Building Bazley's bound for ¹Σ⁺, ³Σ⁺ and ³Π in two electrons on charges 5/2 and 2 at R = 1 bohr

Two electrons move in the continuum around fixed point charges: X(1) and X(2) are a distance R apart, where R = 1. In atomic units Ĥ = h₁ + h₂ + 1/r₁₂, with h = −∇²/2 − (5/2)/r_X(1) − 2/r_X(2). Energies omit the Coulomb energy among the centres, 5/1 = 5. The point group is C∞v, of whose rotations about the z axis only multiples of 45° are used to sort the states. In each of the sectors ¹Σ⁺ (totally symmetric), ³Σ⁺ and ³Π (transforming like x), the levels are E₀ ≤ E₁ ≤ …, with each multiplet counted once. Which configurations carry the lower bound on E₀?

Bounds are rounded outwards (lower ones down, upper ones up). Gaps and percentages come from the printed numbers.

The states of h below −0.49 are counted by the eigenvalues above 1 of its Birman–Schwinger kernel. Expanding that in 1300 Sturmians, with a bound on the rest, shows that eigenvalue number 31 is at most 0.944, so there are only 30: 10×σ + 6×π + 3×δ + φ. Gaussian orbitals |i⟩ approximate those, and 3×σ + 2×π more, marked °, allow for correlation. Bounds on their residuals prove h ≥ Σ eᵢ|i⟩⟨i| − 0.49(1 − P), where P projects on all 37. These are the main ones used below, with their radius about the centre of charge, their mean inverse distance from each kind of centre (which shows where they sit) and their e:

orbital | √⟨r²⟩ | ⟨1/r_X(1)⟩ | ⟨1/r_X(2)⟩ | e
1σ | 0.715 | 2.23 | 1.45 | −5.389
2σ | 0.997 | 1.44 | 1.82 | −3.404
1π | 1.47 | 0.85 | 0.81 | −2.120
3σ | 2.03 | 0.73 | 0.62 | −1.781
4σ | 2.6 | 0.55 | 0.60 | −1.289
5σ | 2.3 | 0.58 | 0.59 | −1.215
2π | 2.4 | 0.52 | 0.52 | −1.152
3π | 3.4 | 0.42 | 0.40 | −1.001
6σ | 4.1 | 0.37 | 0.33 | −0.884
7σ | 5.0 | 0.30 | 0.32 | −0.693
6π | 5.9 | 0.25 | 0.24 | −0.580
10σ | 6.8 | 0.22 | 0.21 | −0.527
11σ° | 2.0 | 1.19 | 1.90 | −0.094
7π° | 2.3 | 0.98 | 1.08 | −0.091
12σ° | 2.1 | 1.78 | 1.45 | −0.079
8π° | 2.6 | 1.12 | 0.89 | −0.011
13σ° | 2.5 | 1.88 | 1.09 | 0.178

Without repulsion a configuration has its bare energy, the sum of its e. A state with an electron outside P is only known to lie above −5.389 − 0.49 = −5.879, a ceiling on every bound from these orbitals. Bazley's projection restores part of the repulsion: by Cauchy–Schwarz, 1/r₁₂ is at least the operator that is (Q r₁₂ Q)⁻¹ on a set Q of configurations and 0 elsewhere, so that replacement lowers every level. A bound is set either by an eigenvalue of the matrix inside Q or by something left outside. Q starts from the lowest configuration. Each later step adds the lowest one outside if that holds the bound down, and otherwise the one that gains most at that step. The first few give a certificate: with their bare energies D on a diagonal and a rounded matrix M ≥ Q r₁₂ Q, completing squares in D + M⁻¹ − x leaves as many negative ones as there are eigenvalues below x. That is done with the exact M⁻¹ and shown rounded, without terms under 0.0005, and rounding M and x can leave it a little below the table's row for the same configurations. The conclusions use each table's last row, and not these short certificates.

¹Σ⁺ has 13·14/2 (σ⊗σ) + 8·9/2 (π⊗π) + 3·4/2 (δ⊗δ) + 1·2/2 (φ⊗φ) = 134 configurations. From above, 256 correlated Gaussians give −9.4130, which leaves 1.3650 to recover from bare (1σ)².

added to Q | its bare energy | bound set by | E₀ ≥ | recovered
(1σ)² | −5.389 − 5.389 = −10.778 | Q's matrix | −9.665 | 81.5%
(2σ)² | −3.404 − 3.404 = −6.808 | Q's matrix | −9.634 | 83.8%
1σ 3σ | −5.389 − 1.781 = −7.170 | Q's matrix | −9.608 | 85.7%
1σ 13σ° | −5.389 + 0.178 = −5.211 | Q's matrix | −9.590 | 87.0%
1σ 6σ | −5.389 − 0.884 = −6.273 | Q's matrix | −9.578 | 87.9%
1σ 10σ | −5.389 − 0.527 = −5.916 | Q's matrix | −9.565 | 88.9%
2σ 12σ° | −3.404 − 0.079 = −3.483 | Q's matrix | −9.560 | 89.2%
all 134 |  | Q's matrix | −9.489 | 94.4%

For the first three, with x = −9.61:

rows of M | rows of M⁻¹, to four decimals | diagonal of D + M⁻¹ − x
0.899  −0.197  −0.227 | 1.1836  0.1790  0.1269 | 0.0156
−0.197  1.227  0.107 | 0.1790  0.8459  −0.0254 | 3.6479
−0.227  0.107  1.967 | 0.1269  −0.0254  0.5244 | 2.9644

The quadratic form is about 3.648(v₂ + 0.049v₁ − 0.007v₃)² + 2.964(v₃ + 0.043v₁)² + 0.0013v₁². Outside Q nothing is below 1σ 2σ at −8.793, so E₀ ≥ −9.61, against the table's −9.608.

³Σ⁺ has 13·12/2 (σ⊗σ) + 8·7/2 (π⊗π) + 3·2/2 (δ⊗δ) = 109 configurations. From above, 256 correlated Gaussians give −7.9568, which leaves 0.8362 to recover from bare 1σ 2σ.

added to Q | its bare energy | bound set by | E₀ ≥ | recovered
1σ 2σ | −5.389 − 3.404 = −8.793 | Q's matrix | −8.046 | 89.3%
2σ 3σ | −3.404 − 1.781 = −5.185 | Q's matrix | −8.035 | 90.6%
1σ 4σ | −5.389 − 1.289 = −6.678 | Q's matrix | −8.028 | 91.5%
1σ 12σ° | −5.389 − 0.079 = −5.468 | Q's matrix | −8.021 | 92.3%
2σ 11σ° | −3.404 − 0.094 = −3.498 | Q's matrix | −8.015 | 93.0%
1σ 7σ | −5.389 − 0.693 = −6.082 | Q's matrix | −8.010 | 93.6%
2σ 5σ | −3.404 − 1.215 = −4.619 | Q's matrix | −8.007 | 94.0%
all 109 |  | Q's matrix | −7.973 | 98.1%

For the first three, with x = −8.029:

rows of M | rows of M⁻¹, to four decimals | diagonal of D + M⁻¹ − x
1.339  −0.221  −0.218 | 0.7683  0.0721  0.0590 | 0.0043
−0.221  2.186  0.206 | 0.0721  0.4677  −0.0312 | 3.3117
−0.218  0.206  2.588 | 0.0590  −0.0312  0.3938 | 1.7448

The quadratic form is about 3.312(v₂ + 0.022v₁ − 0.009v₃)² + 1.745(v₃ + 0.034v₁)² + 0.0007v₁². Outside Q nothing is below 1σ 3σ at −7.170, so E₀ ≥ −8.029, against the table's −8.028.

³Π has 13·8 (σ⊗π) + 8·3 (π⊗δ) + 3·1 (δ⊗φ) = 131 configurations. From above, 256 correlated Gaussians give −6.8052, which leaves 0.7038 to recover from bare 1σ 1π.

added to Q | its bare energy | bound set by | E₀ ≥ | recovered
1σ 1π | −5.389 − 2.120 = −7.509 | Q's matrix | −6.878 | 89.7%
1σ 3π | −5.389 − 1.001 = −6.390 | Q's matrix | −6.866 | 91.4%
1π 3σ | −2.120 − 1.781 = −3.901 | Q's matrix | −6.859 | 92.4%
1σ 8π° | −5.389 − 0.011 = −5.400 | Q's matrix | −6.852 | 93.4%
1σ 6π | −5.389 − 0.580 = −5.969 | Q's matrix | −6.845 | 94.3%
2σ 2π | −3.404 − 1.152 = −4.556 | Q's matrix | −6.843 | 94.6%
2σ 7π° | −3.404 − 0.091 = −3.495 | Q's matrix | −6.841 | 94.9%
all 131 |  | Q's matrix | −6.820 | 97.9%

For the first three, with x = −6.86:

rows of M | rows of M⁻¹, to four decimals | diagonal of D + M⁻¹ − x
1.583  −0.392  −0.226 | 0.6594  0.0792  0.0566 | 0.0104
−0.392  3.220  0.059 | 0.0792  0.3202  −0.0004 | 0.7902
−0.226  0.059  2.551 | 0.0566  −0.0004  0.3970 | 3.3560

The quadratic form is about 3.356(v₃ + 0.017v₁)² + 0.790(v₂ + 0.100v₁)² + 0.0015v₁². Outside Q nothing is below 1σ 2π at −6.541, so E₀ ≥ −6.86, against the table's −6.859.

Taking out of the full Q every configuration with an orbital of one symmetry lowers the bounds by:

orbitals | ¹Σ⁺ | ³Σ⁺ | ³Π
σ | 1.289 (to bare (1σ)²) | 0.820 (to bare 1σ 2σ) | 0.689 (to bare 1σ 1π)
π | 0.032 | 0.006 | 0.689 (to bare 1σ 1π)
δ | under 0.001 | under 0.001 | 0.004
φ | under 0.001 | unused | under 0.001

The full bounds took 24 s. In the vector that attains each (uncertified), the slack comes from the projected repulsion and from replacing h by e. Those two parts reach from the unrounded bound up to that vector's own true energy, and so need not add up to the gap to the Gaussians' upper bound. That gap is also given relative to the ionization energy (the ion's ground energy, from a separate trial function, less this level's upper bound: −5.388 + 9.413 = 4.025 for ¹Σ⁺, −5.388 + 7.956 = 2.568 for ³Σ⁺, −5.388 + 6.805 = 1.417 for ³Π).

sector | leading weights | true − projected repulsion | ⟨h₁ + h₂⟩ − bare | gap
¹Σ⁺ | (1σ)² 0.980, 1σ 2σ 0.0059, 1σ 3σ 0.0052 | 1.2981 − 1.2188 = 0.0793 | 0.0069 | 0.0760 (1.9%)
³Σ⁺ | 1σ 2σ 0.993, 1σ 4σ 0.0026, 2σ 3σ 0.0010 | 0.8111 − 0.7995 = 0.0116 | 0.0063 | 0.0162 (0.63%)
³Π | 1σ 1π 0.973, 1σ 3π 0.019, 1σ 8π° 0.0024 | 0.6653 − 0.6521 = 0.0132 | 0.0057 | 0.0148 (1.0%)